Moment hierarchy for the transverse-field Ising ferromagnet on a four-coordinated trigonal net, J = (−1, −0.8, −0.5), h = 3

Spins 1/2 with Pauli matrices X, Y, Z sit on an infinite four-coordinated trigonal net. Its 3D cell has six sites (A1 to A6), and A2(1,0,0) is A2 shifted by (1,0,0) cells. Each cell's twelve bonds form three symmetry classes:
class 1, J₁ = −1: A1–A2(1,0,0), A3–A6, A4–A5(−1,0,0) (making dimers)
class 2, J₂ = −0.8: A1–A2, A3–A6(−1,0,0), A4–A5 (making dimers)
class 3, J₃ = −0.5: A1–A4, A1–A6(0,−1,0), A2–A3, A2–A5(0,−1,1), A3–A4(0,0,1), A5–A6 (making hexagons)
H = Σ J ZᵢZⱼ − h Σ Xᵢ counts each bond once, with h = 3. Bound the ground-state energy per site, e.

Bounds and proved ranges are rounded outwards (lower ends down, upper ends up), and a tiny safety margin can shift even round values. Gaps and percentages come from the printed numbers.

Let z₁, z₂, z₃ be the means of ⟨ZZ⟩ over each class and x that of ⟨X⟩ over the sites. Then e = −0.5 z₁ − 0.4 z₂ − 0.5 z₃ − 3x. A site's X term anticommutes with its half of its bonds, of norm 1.4. Their squares add, so e ≥ −√(3² + 1.4²) ≥ −3.3106.

Any state bounds e from above. These repeat a unit along the given cell vectors, perhaps with commuting or disjoint gates on top, so that interval arithmetic can evaluate them on the infinite lattice.
optimized unit | repeated by | e ≤
six unentangled spins | (1,0,0) (0,1,0) (0,0,1) | −3 + 10⁻⁶
six spins with 12 commuting gates exp(−iθSᶻSᶻ), one a bond, in local axes | (1,0,0) (0,1,0) (0,0,1) | −3.0862
one 16-site and one 8-site cluster | (3,−1,1) (1,0,−1) (0,1,0) | −3.0654
one 16-site and one 8-site cluster joined by six 4-site gates | (3,−1,1) (1,0,−1) (0,1,0) | −3.0828

The matrix ⟨P†Q⟩ over any list of operators is positive semidefinite in every state. A ground state averaged over symmetries keeps its energy, so entries can be equated under translations and 12 point operations, and many vanish or coincide by spin symmetries and time reversal. Optimizing over the remaining entries, or moments, is a semidefinite program, whose dual certificate is verified in interval arithmetic. The list is centred on A1, with 1 included, and reach is the sum of an operator's sites' distances from the centre, in bonds. For example, with A1, A2(1,0,0), A2, A4 as sites 0 to 3, the matrix's real part includes
P \ Q | Z₀ | Z₁ | Z₂ | Z₃ | iY₀
Z₀ | 1 | z₁ | z₂ | z₃ | x
Z₁ | z₁ | 1 | ⟨Z₁Z₂⟩ | ⟨Z₁Z₃⟩ | 0
Z₂ | z₂ | ⟨Z₁Z₂⟩ | 1 | ⟨Z₂Z₃⟩ | 0
Z₃ | z₃ | ⟨Z₁Z₃⟩ | ⟨Z₂Z₃⟩ | 1 | 0
iY₀ | x | 0 | 0 | 0 | 1

rung | operators added (how many) | moments | e ≥ | relative gap to −3.0862 | uncertified z₁, z₂, z₃, x | seconds
1 | X, Y, Z to reach 1 (15); H's own bond strings to reach 1 (4) | 29 | −3.1329 | 1.5% | 0.26, 0.24, 0.21, 0.93 | <0.1
2 | X, Y, Z to reach 2 (51) | 123 | −3.0967 | 0.34% | 0.19, 0.16, 0.11, 0.96 | <0.1
3 | other Pauli strings on bonds to reach 1 (32) | 256 | −3.0945 | 0.27% | 0.18, 0.15, 0.11, 0.96 | <0.1
4 | products of spins two steps apart to reach 2 (162) | 1262 | −3.0941 | 0.26% | 0.18, 0.15, 0.10, 0.96 | 1
5 | three-spin products to reach 2 (162) | 1303 | −3.0941 | 0.26% | 0.18, 0.15, 0.10, 0.96 | 2
6 | H's own bond strings to reach 5 (52) | 3248 | −3.0939 | 0.25% | 0.18, 0.15, 0.10, 0.96 | 12
Three-spin products live on connected triples.

Starting from rung 5's −3.0941, each group of operators is either dropped or extended by one shell:
operators | e ≥ if dropped | next reach (how many) | moments | e ≥ if extended
X, Y, Z | −3.0941 | not run | – | –
H's own bond strings | −3.0941 | 3 (16) | 1710 | −3.0941
other Pauli strings on bonds | −3.0941 | not run | – | –
products of spins two steps apart | −3.0941 | not run | – | –
three-spin products | −3.0941 | not run | – | –

Rung 6 raises the −3.3106 found by hand to −3.0939, with a separate certificate that isn't printed. So −3.0939 ≤ e ≤ −3.0862, which is 0.0862 to 0.0939 below the unentangled state's −3. Quantum Monte Carlo on 768 sites at temperature 1/10 gives an uncertified −3.0909 ± 0.0009. Minimizing and maximizing a mean under rung 5 and e ≤ −3.0862 bounds it too.
symmetry-averaged mean | rung 6, uncertified | best trial state | proved range
z₁ | 0.183 | 0.157 | 0.107 to 0.259
z₂ | 0.152 | 0.125 | 0.075 to 0.231
z₃ | 0.104 | 0.077 | not run
x | 0.963 | 0.973 | 0.935 to 0.983
ZZ on A1–A3 (2 steps) | 0.045 | not run | −0.020 to 0.114
ZZ on A1–A1(1,0,0) (2 steps) | 0.059 | not run | −0.016 to 0.137
ZZ on A1–A6 (3 steps) | 0.046 | not run | −0.048 to 0.125
ZZ on A1–A4(1,0,0) (3 steps) | 0.045 | not run | not run
ZZ on A1–A3(1,0,−1) (4 steps) | 0.074 | not run | not run

At other values of h, rung 5 and a state with commuting gates, its repeating unit and angles chosen afresh for each row, give these bounds, beside the rung's uncertified means:
h | e ≥ | e ≤ | relative gap | z₁ | z₂ | z₃ | x | ZZ on A1–A3
0 | −1.4001 | −1.3999 | 0.014% | 1.00 | 1.00 | 1.00 | 0.00 | 1.00
1 | −1.5821 | −1.5807 | 0.089% | 0.87 | 0.86 | 0.86 | 0.37 | 0.86
2 | −2.1743 | −2.1504 | 1.1% | 0.42 | 0.39 | 0.35 | 0.82 | 0.31
4 | −4.0684 | −4.0656 | 0.069% | 0.13 | 0.11 | 0.07 | 0.98 | 0.02
5 | −5.0542 | −5.0528 | 0.028% | 0.10 | 0.08 | 0.05 | 0.99 | 0.01
7 | −7.0385 | −7.0379 | 0.0085% | 0.07 | 0.06 | 0.04 | 0.99 | 0.004